The saturation field of a spin-(½, ½, ½, 1) Heisenberg strip with four sites, one triangle and one square per cell

Each cell n ∈ ℤ has spins aₙ, bₙ, cₙ and dₙ of lengths ½, ½, ½ and 1 (ħ = 1), and

H = H₀ − h Sᶻ_total, with H₀ = Σₙ [−aₙ·bₙ + 0.5 (aₙ·cₙ + aₙ·dₙ + bₙ·dₙ + bₙ·aₙ₊₁) − cₙ·bₙ₊₁ − dₙ·cₙ₊₁].

Bracket h_sat, the least h at which the polarized state is a ground state.

Bounds are rounded outwards (lower ones down, upper ones up), but values after ≈ are rounded to the nearest.

The polarized state has ⟨H₀⟩ = −2 × 1/4 + 2 × 0.5 × 1/4 + 2 × 0.5 × 1/2 − 1/2 = −0.25 per cell. A magnon (one spin lowered by a step) of momentum k costs an eigenvalue of h + T, where the Hermitian matrix T has

T_aa = −0.5, T_bb = 0.25, T_cc = 1.25, T_dd = 0, T_ab = −0.5 + 0.25 e^(−ik), T_ac = 0.25, T_ad = 0.25√2, T_bc = −0.5 e^(−ik), T_bd = 0.25√2, T_cd = −0.5√2 e^(−ik).

With u = cos k, det(h + T) = h⁴ + h³ + 0.25uh² − 1.8125h² + 0.375u²h + 0.375uh − (29/32)h − 0.25u³ + (5/64)u + 11/64. This is h(h³ + h² − 1.5625h − 5/32) at k = 0 and h⁴ + h³ − 2.0625h² − (29/32)h + 11/32 at k = π. Over all k, the largest root in h occurs at k ≈ 0.723π. Below it a magnon lowers the energy, so h_sat ≥ h₁ ≈ 1.207627.

For each spin let ν = s − Sᶻ and β = S⁺/√(2s). Then, summing the quadratic form over sites, H = const + β†(h + T)β + V, with

V = Σₙ [−ν(aₙ)ν(bₙ) + 0.5 [ν(aₙ)ν(cₙ) + ν(aₙ)ν(dₙ) + ν(bₙ)ν(dₙ) + ν(bₙ)ν(aₙ₊₁)] − ν(cₙ)ν(bₙ₊₁) − ν(dₙ)ν(cₙ₊₁) + h ν(dₙ)(ν(dₙ) − 1)/2].

Magnons attract through ν(aₙ)ν(bₙ), ν(cₙ)ν(bₙ₊₁) and ν(dₙ)ν(cₙ₊₁), so h₁ might not suffice.

From above, H is the sum of the translates of

K = −a₂·b₂ + (1/2) (a₂·c₂ + a₂·d₂ + b₁·a₂) + (1/4) (b₁·d₁ + b₂·d₂) − c₁·b₂ − d₁·c₂ − h[aᶻ₂ + (1/2) (bᶻ₁ + bᶻ₂ + cᶻ₁ + cᶻ₂ + dᶻ₁ + dᶻ₂)],

whose polarized state lies below all its states with 1, 2, 3 and 4 magnons beyond h ≈ 1.4982, 1.228, 1.023 and 0.798 respectively (no larger number needs more than the highest of these), so h_sat ≤ 1.499. Adding to K the best terms that cancel between translates gives 1.20763.

So 1.20762 ≤ h_sat ≤ 1.20763, which is within 0.00001 of h₁. The upper bound comes from K with the best terms added, by a separate certificate that is not printed.

With coupling g on aₙ·bₙ + cₙ·bₙ₊₁ + dₙ·cₙ₊₁, the cluster a₁…a₃ confirms each h₁ as h_sat to 0.00001:

g | h₁ | reached at
−0.25 | 1.3718 | k = π
−0.5 | 1.3053 | k = π
−1.5 | 1.1606 | k ≈ 0.651π
−2 | 1.1330 | k ≈ 0.618π
−3 | 1.1016 | k ≈ 0.588π